Ground state of a quantum graph with one independent loop and five Dirichlet ends

The wires are AB, AC, BE, CF, EG, GI, GJ, JL, BO, CO, IO, JO, LO of length 1; AD, EL, GH, IK of length 2. On each, the Hamiltonian is −d²/dx². At an end marked O, ψ = 0. At the vertices A to L, ψ is continuous and its outgoing slopes add up to zero. Bound the lowest level λ₁.

Bounds are rounded outwards (lower ones down, upper ones up), and the tabulated energies are rounded up. Gaps come from the printed bounds.

The total length is 21, and cutting AD, CF, GH or IK would isolate a part from O, so rearrangement onto an interval with one free end gives λ₁ ≥ π²/1764 ≥ 0.00559.

The torsion function w solves −w″ = 1. Its vertex values, named after the vertices, obey Σ(own − neighbour's)/ℓ = Σℓ/2, summed over a vertex's wires, of lengths ℓ:

5A − 2B − 2C − D = 4
−2A + 6B − 2E = 3
−2A + 6C − 2F = 3
−A + D = 2
−2B + 5E − 2G − L = 4
−2C + 2F = 1
−2E + 7G − H − 2I − 2J = 5
−G + H = 2
−2G + 5I − K = 4
−2G + 6J − 2L = 3
−I + K = 2
−E − 2J + 5L = 4

So (A, B, C, D, E, F, G, H, I, J, K, L) = (2900, 2182, 1992, 3984, 2833, 2263, 2950, 4034, 2288, 1832, 3372, 1733)/542.

wire | ℓ | w, with x from the first end | maximum | ∫w | ∫w²
AB | 1 | 1450/271 − 447x/542 − x²/2 | 5.351 at A | 4.7715 | 22.92
AC | 1 | 1450/271 − 637x/542 − x²/2 | 5.351 at A | 4.5962 | 21.36
AD | 2 | 1450/271 + 2x − x²/2 | 7.351 at D | 13.3678 | 90.06
BE | 1 | 1091/271 + 461x/271 − x²/2 | 5.227 at E | 4.7097 | 22.30
CF | 1 | 996/271 + x − x²/2 | 4.175 at F | 4.0086 | 16.09
EG | 1 | 2833/542 + 194x/271 − x²/2 | 5.483 at x = 194/271 | 5.4182 | 29.36
EL | 2 | 2833/542 − 4x/271 − x²/2 | 5.227 at E | 9.0910 | 42.05
GH | 2 | 1475/271 + 2x − x²/2 | 7.443 at H | 13.5523 | 92.54
GI | 1 | 1475/271 − 391x/542 − x²/2 | 5.443 at G | 4.9154 | 24.29
GJ | 1 | 1475/271 − 847x/542 − x²/2 | 5.443 at G | 4.4948 | 20.56
IK | 2 | 1144/271 + 2x − x²/2 | 6.221 at K | 11.1095 | 62.42
JL | 1 | 916/271 + 86x/271 − x²/2 | 3.430 at x = 86/271 | 3.3721 | 11.38
BO | 1 | 1091/271 − 1911x/542 − x²/2 | 4.026 at B | 2.0962 | 5.75
CO | 1 | 996/271 − 1721x/542 − x²/2 | 3.675 at C | 1.9210 | 4.82
IO | 1 | 1144/271 − 2017x/542 − x²/2 | 4.221 at I | 2.1940 | 6.30
JO | 1 | 916/271 − 1561x/542 − x²/2 | 3.380 at J | 1.7734 | 4.10
LO | 1 | 1733/542 − 731x/271 − x²/2 | 3.197 at L | 1.6820 | 3.68

For a positive function, the least value of −w″/w is a lower bound (Barta), so λ₁ ≥ 1/max w ≥ 0.1343. As a trial state, w gives λ₁ ≤ ∫w/∫w² ≈ 93.074/479.98, at most 0.1940.

A bound on λ₂ comes from the trace of the Green function. Between vertices it is the inverse R of the conductance matrix, and 542R has the lower triangle

A: 496
B: 202 303
C: 248 101 395
D: 496 202 248 1580
E: 110 165 55 110 385
F: 248 101 395 248 55 937
G: 56 84 28 56 196 28 356
H: 56 84 28 56 196 28 356 1440
I: 28 42 14 28 98 14 178 178 360
J: 30 45 15 30 105 15 152 152 76 275
K: 28 42 14 28 98 14 178 178 360 76 1444
L: 34 51 17 34 119 17 100 100 50 131 50 293

Setting ψ = 0 at all vertices lowers no level, and reduces Σ1/λₙ by T = Σℓ(Rᵤᵤ + Rᵤᵥ + Rᵥᵥ)/3 = (1001 + 1139 + 5144 + 853 + 1727 + 937 + 1594 + 4304 + 894 + 783 + 4328 + 699 + 303 + 395 + 360 + 275 + 293)/1626 = 8343/542. It leaves the lowest levels π²/4 and π²/4. So 1/λ₁ ≤ T + 4/π², or λ₁ ≥ 0.06329, and 1/λ₂ ≤ T + 8/π² − 1/0.1940, or λ₂ ≥ 0.0905. That fails to clear 0.1940.

Grounding one more vertex (ψ = 0 there) gives a lowest level of at most λ₂. The new torsion function peaks at 212/31 for A, 6.327 for B, 7.182 for C, 7.182 for D, 41/7 for E, 7.318 for F, 6.494 for G, 7.061 for H, 316/45 for I, 6.982 for J, 7.230 for K and 6.980 for L. With E grounded it has A = 27/7, B = 25/14, C = 41/14, D = 41/7, F = 24/7, G = 153/55, H = 263/55, I = 159/55, J = 43/22, K = 269/55, L = 87/55 and peaks at D, so Barta gives λ₂ ≥ 0.170.

The energy of w is 93.074/479.98 ≈ 0.1939, and its variance is 21/479.98 − 0.1939² ≈ 0.00615. Temple's inequality needs λ₂ above that energy, so 0.17 is of no use with w. Each further step solves −v″ = w and replaces w by v. The table gives its energy and variance, and Temple's bound both with λ₂ ≥ 0.17 and with λ₂ ≥ 0.254, which an exact count of levels proves.

step | upper | variance | lower, with 0.17 | with 0.254 | smaller gap/upper | time so far
1 | 0.1940 | 0.00615 | no bound | 0.0915 | 53% | <1 ms
2 | 0.1899 | 0.00015 | no bound | 0.1875 | 1.3% | 3 ms
3 | 0.18955 | 1.1×10⁻⁵ | no bound | 0.18937 | 0.095% | 5 ms
4 | 0.189521 | 1.3×10⁻⁶ | no bound | 0.189500 | 0.011% | 8 ms